Electrons at fillings 2/9, 2/5 and 2/3 of graphene's N = 1 Landau level, near a stronger dielectric

Spin-polarized electrons on the infinite plane are confined to graphene's N = 1 Landau level, with ν particles per flux quantum. Lengths are in magnetic lengths ℓ, and energies in e²/ℓ. A half-space with 9 times the host's permittivity begins at distance 0.6, which gives each unit charge an image −0.8. The pair potential is v(r) = 1/r − 0.8/√(r² + 1.44), with transform v̂(k) = 2π(1 − 0.8 exp(−1.2k))/k. The level's form factor is F = 1 − (1/4)x, with x = k². We bound ε, the least interaction energy per particle less the uniform mean field, in this projected model.

Bounds are rounded outwards: lower ones and their terms down, and upper ones (the trial states' energies) up. Gaps and percentages come from the printed numbers.

The guiding centres Rⱼ have a structure factor s = ⟨|Σⱼ exp(ik·Rⱼ)|²⟩/N ≥ 0, averaged over angles and without the mean density's peak. Write x = k² and [f] = ∫s f exp(−x/2) dx. A particle has on average aₘ = 2ν − 2(−1)ᵐ + [Lₘ] ≥ 0 partners of relative angular momentum m, with Laguerre's Lₘ(x). The statistics make aₘ = 0 for even m. Pairs of holes can't be negative in number either, so aₘ ≥ 8 − 4/ν for odd m. With U = (1 − (1/4)x)² v̂/(4π), ε = ε₀ + [U]/2, where ε₀ = −½∫U exp(−x/2) dx = −0.23302, rounded down. Since s ≥ 0, any W ≤ U has [W] ≤ [U]. A certificate is a W whose moment the constraints bound from below. Interval arithmetic proves each inequality for all x > 0.

Those are the pair constraints. For three-fermion operators O, ⟨O†O + OO†⟩ ≥ 0 gives matrix conditions on the same unknowns. T2 is for a pair with odd m and a hole with angular momentum j about it, up to some m + j. Its diagonal is aₘ/4 + [ψ] ≥ 1, where ψ = 2(i!/(i + l)!) xˡ Lᵢ⁽ˡ⁾(x)² exp(−x/2), i = min(m, j) and l = |m − j|. T1 is for three particles, up to some total angular momentum, and starts with 3a₁ + a₃ ≥ 16 − 16/(3ν).

ν = 2/9.
W = 0.2226L₀ + 0.1003L₁ + 0.0444L₂ + 0.0084L₃ = 0.3757 − 0.2143x + 0.0696x²/2 − 0.0084x³/6 ≤ U

x | 0.5 | 1 | 1.9 | 4 | 7.7 | 10 | 15
U | 0.3560 | 0.2135 | 0.0847 | 0 | 0.1498 | 0.3494 | 0.9688
W | 0.2771 | 0.1948 | 0.0846 | −0.0143 | 0.1497 | 0.3127 | 0.2662

So [W] = 0.3166 − 0.7514ν + 0.1003a₁ + 0.0084a₃, and ε ≥ −0.23302 + 0.07481 = −0.15821.

ν = 2/5.
W = 0.1931L₀ + 0.0824L₁ + 0.0371L₂ + 0.0062L₃ = 0.3188 − 0.1752x + 0.0557x²/2 − 0.0062x³/6 ≤ U

x | 0.5 | 1 | 2 | 2.8 | 4 | 7.2 | 10 | 15
U | 0.3560 | 0.2135 | 0.0754 | 0.0240 | 0 | 0.1154 | 0.3494 | 0.9688
W | 0.2380 | 0.1704 | 0.0715 | 0.0239 | −0.0025 | 0.1154 | 0.3185 | 0.4696

So [W] ≥ 0.04469 + 0.0638a₁ + 0.0062(3a₁ + a₃ − 8/3), and ε ≥ −0.23302 + 0.02234 = −0.21068.

ν = 2/3. Use T2 for m = 1 and j = 2, with ψ = x(2 − x)² exp(−x/2). The optimum with pair constraints alone violates it, with a₁/4 + [ψ] = 0.925.
W = 0.1962L₀ + 0.087725L₁ + 0.0328L₂ + 0.0029L₃ + 0.0121ψ = 0.319625 − 0.162025x + 0.0415x²/2 − 0.0029x³/6 + 0.0121ψ ≤ U

x | 0.5 | 1 | 2.3 | 4 | 5.5 | 7 | 12.2
U | 0.3560 | 0.2135 | 0.0518 | 0 | 0.0285 | 0.1027 | 0.5943
W | 0.2543 | 0.1852 | 0.0516 | −0.0012 | 0.0279 | 0.1004 | 0.5881

So [W] ≥ 0.03788 + 0.0766(a₁ − 2) + 0.0002(a₃ − 2) + 0.0121(a₁/4 + [ψ] − 1) + 0.0027(3a₁ + a₃ − 8), and ε ≥ −0.23302 + 0.01894 = −0.21408.

Upper bounds come from Hartree–Fock states. Uniform occupation gives νε₀, and each density wave adds its direct energy less its exchange. One crystal that converged poorly is left out.

State | ν = 2/9 | ν = 2/5 | ν = 2/3
uniform occupation | −0.0517 | −0.0932 | −0.1553
stripes | −0.1240 (period 4.5) | −0.1635 (period 4) | −0.1923 (period 4.1)
triangular Wigner crystal | −0.1444 | −0.1766 | −0.2011 (of holes)
triangular crystal of 2-particle bubbles | – | −0.1546 | −0.1837 (of holes)
triangular crystal of 3-particle bubbles | – | −0.1306 | −0.1673 (of holes)

Optimized lower bounds follow, first from the pair constraints up to a given m, and last with one group of them left out.

Constraints | ν = 2/9 | ν = 2/5 | ν = 2/3 | Time
s ≥ 0 alone | −0.2331 | −0.2331 | −0.2331 | –
m ≤ 1 | −0.2057 | −0.2289 | −0.2277 | 0.07 s
m ≤ 3 | −0.1582 | −0.2158 | −0.2149 | 0.1 s
m ≤ 5 | −0.1542 | −0.2129 | −0.2149 | 0.2 s
m ≤ 7 | −0.1540 | −0.2129 | −0.2149 | 0.2 s
m ≤ 11 | −0.1538 | −0.2120 | −0.2144 | 0.4 s
m ≤ 15 | −0.1537 | −0.2120 | −0.2141 | 0.5 s
m ≤ 19 | −0.1537 | −0.2120 | −0.2141 | 0.5 s
pairs and T1 to 15 | −0.1537 | −0.2095 | −0.2141 | 0.9 s
pairs and T2 to 4 | −0.1537 | −0.2120 | −0.2135 | 0.3 s
pairs and T2 to 10 | −0.1533 | −0.2042 | −0.2111 | 1.3 s
pairs and T1 to 15 and T2 to 16 | −0.1522 | −0.2031 | −0.2108 | 3.9 s
m ≤ 19 without the statistics' zeros | −0.1538 | −0.2155 | −0.2147 | –
m ≤ 19 without aₘ ≥ 0 | −0.2265 | −0.2280 | −0.2141 | –
m ≤ 19 without hole pairs | – | – | −0.2303 | –

With gaps relative to the best trial state's gain over uniform occupation:
At ν = 2/9, −0.1522 ≤ ε ≤ −0.1444 (8.4%); T1 and T2 close 16% of the gap that pairs leave.
At ν = 2/5, −0.2031 ≤ ε ≤ −0.1766 (32%); T1 and T2 close 25% of the gap that pairs leave.
At ν = 2/3, −0.2108 ≤ ε ≤ −0.2011 (21%); T1 and T2 close 25% of the gap that pairs leave.

The first amplitudes at the relaxations' optima are uncertified, and 0 means under 0.0005.

m | 1 | 3 | 5 | 7
pseudopotential Vₘ | 0.202 | 0.0815 | 0.0535 | 0.0426
ν = 2/9: aₘ with pair constraints | 0 | 0 | 0 | 3.39
with T1 and T2 | 0 | 0 | 1.12 | 1.02
in the best trial state | 0.03 | 0.31 | 1.03 | 1.64
ν = 2/5: aₘ with pair constraints | 0 | 2.04 | 4.33 | 0.10
with T1 and T2 | 0.06 | 2.99 | 1.75 | 0.74
in the best trial state | 0.58 | 2.01 | 2.11 | 1.28
ν = 2/3: aₘ with pair constraints | 2.00 | 2.19 | 4.48 | 2.44
with T1 and T2 | 2.00 | 2.72 | 3.24 | 2.69
in the best trial state | 2.14 | 2.70 | 3.04 | 2.76